25 particles with the Coulomb repulsion 1/r in a periodic 3D cell

25 identical classical particles lie in a periodic cell of volume 25, which is the primitive cell of a bcc lattice. They and their images interact by v(r) = 1/r, in a uniform neutralizing background. Enclose e₀, the least value of the energy per particle e.

Bounds are rounded outwards (lower ones down, upper ones up). Gaps come from the printed bounds.

The edges are 3.19, 3.19, 3.19, and the wave exp(2πik·x) with indices (n₁ n₂ n₃) has k² = q/6.786, where q = n₁² + n₂² + n₃² + n₁n₂ + n₁n₃ + n₂n₃. Take Ewald's split v = s + w with s = erfc(√π r)/r, and let a hat denote the Fourier transform. Then e = b + ½ Σ s(r) + ½ Σ m ŵ(k). The first sum is over a particle's partners and images, averaged over particles, and the second over k ≠ 0, with m = |Σ exp(2πik·x)|²/625. The constant is b = [−ŝ(0) − w(0)]/2 = −1.5. Both sums are nonnegative, and a particle's own images give 1.59×10⁻¹⁵, so e₀ ≥ −1.5000.

A Bravais lattice fits if its reciprocal basis has integer indices with determinant ±25. The best found are:
basis | q | first three r (partners) | ½ Σ s | ½ Σ m ŵ | e, at most
(1 0 2) (1 −3 0) (3 −1 −3) | 7, 7, 10 | 0.963 (2), 1.083 (2), 1.151 (2) | 0.03212 | 0.03513 | −1.4327
(1 1 1) (2 −3 2) (2 2 −3) | 6, 9, 9 | 1.042 (6), 1.222 (6), 1.606 (6) | 0.03143 | 0.03723 | −1.4313
(1 0 2) (0 3 −1) (3 −1 −2) | 7, 7, 7 | 0.989 (2), 1.029 (4), 1.233 (2) | 0.0355 | 0.0396 | −1.4249
(1 −3 1) (1 0 2) (3 1 −2) | 6, 7, 9 | 0.955 (2), 1.042 (2), 1.11 (2) | 0.0361 | 0.0418 | −1.4221
The best of 304 numerical descents is lower by 0.0034. A particle's nearest partners average 6.32 at 1.00–1.11, 2.56 at 1.13–1.18, 1.68 at 1.19–1.23, 0.8 at 1.24–1.28, 0.16 at 1.30 and 0.16 at 1.36, and its verified energy gives e₀ ≤ −1.4361.

Following Delsarte and Yudin, move a function g(x) = Σ g_k cos(2πk·x)/25 from the first sum to the second. Both stay nonnegative if g lies below s summed over images and g_k ≥ −ŵ(k), and the bound rises by [g₀ − g(0)]/2. Linear programs find g, and Taylor bounds on boxes prove the inequality. Gaps are relative to the 0.0639 between b and the upper bound. Unused waves have g_k = 0, so their ½ Σ m ŵ is dropped, which is listed for the best trial on the same scale. The relaxed (dual) optimum can give an unused wave an impossible m ≤ −0.002, and the first with k² < 5.5 is named.
q up to | waves | lower bound | gap | dropped | violated | seconds
2 | 18 | −1.4943 | 91% | 53% | m(2 0 −1) = −0.24 | 0.2
4 | 54 | −1.4810 | 70% | 51% | m(2 1 −1) = −0.16 | 0.1
8 | 140 | −1.4748 | 61% | 21% | m(3 2 −2) = −0.069 | 0.3
16 | 380 | −1.4462 | 16% | under 0.1% | m(4 1 −1) = −0.16 | 0.5
24 | 682 | −1.4449 | 14% | under 0.1% | m(6 −1 −1) = −0.087 | 1.2
33 | 1156 | −1.4449 | 14% | under 0.1% | m(7 −1 −2) = −0.075 | 1.7
So −1.4449 ≤ e₀ ≤ −1.4361.

Some waves of the best certificate, with m averaged over those related by symmetry (uncertified; 0 means zero within the solvers' tolerance):
indices | number | q | k | ŵ | ŵ + g_k | m, relaxed | m, trial
(1 0 0) | 12 | 1 | 0.384 | 1.36 | 1.34 | 0 | 3×10⁻⁵
(1 1 −1) | 6 | 2 | 0.543 | 0.428 | 0.401 | 0 | 7×10⁻⁵
(2 0 −1) | 24 | 3 | 0.665 | 0.180 | 0.150 | 0 | 0.00032
(2 0 0) | 12 | 4 | 0.768 | 0.0848 | 0.0569 | 0 | 0.0015
(2 1 −1) | 24 | 5 | 0.858 | 0.0427 | 0.0214 | 0 | 0.0016
(3 −1 −1) | 8 | 6 | 0.940 | 0.0224 | 0.0042 | 0 | 0.0024
(3 0 −1) | 48 | 7 | 1.016 | 0.0121 | 0 | 0.029 | 0.058
(2 2 −2) | 6 | 8 | 1.086 | 0.00665 | 0.00022 | 0 | 0.051
(3 0 0) | 12 | 9 | 1.152 | 0.00372 | 0 | 0.55 | 0.29
(3 1 −2) | 24 | 9 | 1.152 | 0.00372 | 0 | 0.16 | 0.073
(3 1 −1) | 24 | 10 | 1.214 | 0.00211 | 0 | 0.044 | 0.12
(4 −1 −1) | 24 | 11 | 1.273 | 0.00121 | 0 | 0.0086 | 0.0080
(4 0 −1) | 48 | 13 | 1.384 | 0.000404 | 0.0014 | 0 | 0.020
Over all waves, and from unrounded values, the trial's ½ Σ (ŵ + g_k) m is 48% of the gap, with 8% from (4 0 −1), and its pairs' s − g is the rest.

The infinite bcc crystal has e = −1.4442. That lies within the enclosure, so no frustration is proved.